Casimir bounds for spins 3/2 on a centred cuboctahedron

All 13 sites have spin s = 3/2. H = Σ J Sᵢ·Sⱼ over 36 bonds:
J = 1 on the path 1–2–…–13, 1–3, 1–6, 1–7, 1–13, 2–8, 2–9, 2–13, 3–5, 3–13, 4–9, 4–10, 4–13, 5–11, 5–13, 6–11, 6–13, 7–12, 7–13, 8–12, 8–13, 9–13, 10–12, 10–13, 11–13
Bound E₀, the lowest of its 6.7×10⁷ energies, by splitting H into solvable pieces.

Bounds are rounded outwards (lower ones down, upper ones up). Gaps, the slack and its shares come from the printed numbers.

If H is a sum of pieces, E₀ is at least the sum of their lowest eigenvalues. S(A) sums the spins on the sites A, so S(A)² = Σ s(s+1) + 2Σ Sᵢ·Sⱼ. Two such spins of sizes a and b, coupled to c (written a ⊗ b → c), have S(A)·S(B) = [c(c+1) − a(a+1) − b(b+1)]/2. Images are under the 48 symmetries generated by (1 2)(4 5)(6 9)(7 8)(10 11), (2 3)(4 9)(5 8)(6 7)(11 12) and (1 6 11 10 9 2)(3 7 5 12 4 8).

Minimizing each bond, E₀ ≥ −36×(3/2)×(3/2 + 1) = −135. That would need S₁₃·S(1…12) = −12×3.75 = −45, below its minimum −28.5.

A star is a site with some of its neighbours. A linear program shares the couplings among stars:
  0.5 S₁₃·S(1…12) ≥ −0.5×(3/2)×(18 + 1) = −14.25
  0.5 S₁·S(2,3,6,7,13) ≥ −0.5×(3/2)×(15/2 + 1) = −6.375 [12 images]
Pairs in several pieces get their full J: 2×0.5 = 1 on 1–2, 1–13 (and pairs equivalent by symmetry). So E₀ ≥ −14.25 − 12×6.375 = −90.75. No weights do better: ⟨Sᵢ·Sⱼ⟩ = −83/32 on 1–2; −2.375 on 1–13 (and images) obeys all such inequalities at this energy. But it makes S(1,2,3,13)² = 15 + 2×(−3×83/32 − 3×2.375) = −14.8125, below its minimum 0.

Adding triangles and tetrahedra:
  0.25 S(1,2,3,13)² ≥ 0 [8 images]
  0.25 S(1,2,3)² ≥ 0.25×(1/2)×(3/2) = 0.1875 [8 images]
Pairs in several pieces get their full J: 2×0.5 = 1 on 1–2, 1–13 (and pairs equivalent by symmetry). Subtract the squares' s(s+1) terms, 14×3.75 = 52.5. So E₀ ≥ 8×0.1875 − 52.5 = −51. Bicliques such as S(1,13)·S(2,3,6,7) gain nothing.

S(A)², S(B)² and S(A)·S(B) commute, so mixed pieces are solvable too, bonded or not:
  (22/61) S₁·S(2,3,6,7,13) + (4/61) S(2,3,6,7,13)² is least at 3/2 ⊗ 7/2 → 2: (22/61)×(−27/4) + (4/61)×(63/4) = −171/122 [12 images]
  −(5/122) S₁·S(4,5,8,9,13) + (3/244) S(4,5,8,9,13)² is least at 3/2 ⊗ 5/2 → 4: −(5/122)×(15/4) + (3/244)×(35/4) = −45/976 [24 images]
  −(3/61) S(1,2,3)·S(4,9,10) + (5/244) S(1,2,3)² + (5/244) S(4,9,10)² is least at 9/2 ⊗ 9/2 → 9: −(3/61)×(81/4) + (5/244)×(99/4) + (5/244)×(99/4) = 9/488 [12 images]
Pairs in several pieces get their full J: 2×22/61 + 8/61 + 3×5/122 + 3×3/122 − 3/61 = 1 on 1–2; 8/61 + 2×3/122 − 2×5/122 − 2×3/61 = 0 on 1–4; 2×8/61 − 4×5/122 − 2×3/61 = 0 on 1–5; 4×3/122 − 2×3/61 = 0 on 1–10; 22/61 + 4×8/61 + 8×3/122 − 2×5/122 = 1 on 1–13 (and pairs equivalent by symmetry). Subtract the squares' s(s+1) terms, (420/61)×(15/4) = 1575/61. So E₀ ≥ −12×171/122 − 24×45/976 + 12×9/488 − 1575/61 = −2655/61.

Any state's mean energy bounds E₀ from above. A collinear state with 2, 3, 4, 6, 7, 8, 10, 11 down frustrates 1–13, 2–3, 2–8, 3–4, 4–10, 5–13, 6–7, 6–11, 7–8, 9–13, 10–11, 12–13 and gives −24×2.25 + 12×2.25 = −27. In a coupled state Sᵢ acts as gᵢS(A) (projection theorem), with g = 1 at first. Joining A to B adds the energy K times the product S(A)·S(B), where K = Σ J gᵢgⱼ over the bonds between them:
  Align S(1,5,8,10) to 6: g = 1/4.
  Align S(2,4) to 3: g = 1/2.
  Align S(3,9) to 3: g = 1/2.
  Align S(6,12) to 3: g = 1/2.
  Align S(7,11) to 3: g = 1/2.
  S(6,12) with S(7,11), 3 ⊗ 3 → 2: product (6 − 12 − 12)/2 = −9, K = 4×1×(1/2)×(1/2) = 1, energy −9; g scales by 1/2 and 1/2.
  S(2,4) with S(3,9), 3 ⊗ 3 → 2: product (6 − 12 − 12)/2 = −9, K = 4×1×(1/2)×(1/2) = 1, energy −9; g scales by 1/2 and 1/2.
  S(2,3,4,9) with S(6,7,11,12), 2 ⊗ 2 → 4: product (20 − 6 − 6)/2 = 4, K = 0, energy 0; g scales by 1/2 and 1/2.
  S(1,5,8,10) with S(2,3,4,6,7,9,11,12), 6 ⊗ 4 → 2: product (6 − 42 − 20)/2 = −28, K = 16×1×(1/8)×(1/4) = 0.5, energy −14; g scales by (42 − 28)/6 = 7/3 and −4/3.
  S(1…12) with S₁₃, 2 ⊗ 3/2 → 1/2: product (0.75 − 6 − 3.75)/2 = −4.5, K = 4×1×(7/12) + 8×1×(−1/6) = 1, energy −4.5.
So E₀ ≤ −2×9 − 14 − 4.5 = −36.5, with S = 1/2.

method | certified E₀ | relative gap to −38.311
36 bonds | ≥ −135.000 | 252%
+ 4395 stars | ≥ −90.750 | 137%
+ 40 triangles and tetrahedra | ≥ −51.000 | 33%
+ 150 bicliques | ≥ −51.000 | 33%
48 pieces as above | ≥ −43.525 | 14%
SDP, ⟨O†O⟩ ≥ 0 for O linear in the spins (5 moments, <0.1 s) | ≥ −48.751 | 27%
SDP, O quadratic (101 moments, 0.1 s) | ≥ −40.879 | 6.7%
collinear | ≤ −27.000 | 30%
coupled | ≤ −36.500 | 4.7%
matrix-product state (80 multiplets kept, S = 1/2, 4 s) | ≤ −38.311 | 0

Uncertified ⟨Sᵢ·Sⱼ⟩, averaged over images, in the matrix-product state (coupled state in brackets): −1.41 (−1.33) on 1–2, −0.37 (−0.38) on 1–13. The last split's slack, −38.311 + 43.525 = 5.214, divides among its pieces by how far their means in that state (from unrounded correlations) exceed their minima:
piece | mean | minimum | share with images
(22/61) S₁·S(2,3,6,7,13) + (4/61) S(2,3,6,7,13)² | −1.206 | −171/122 | 45%
−(5/122) S₁·S(4,5,8,9,13) + (3/244) S(4,5,8,9,13)² | 0.015 | −45/976 | 28%
−(3/61) S(1,2,3)·S(4,9,10) + (5/244) S(1,2,3)² + (5/244) S(4,9,10)² | 0.136 | 9/488 | 27%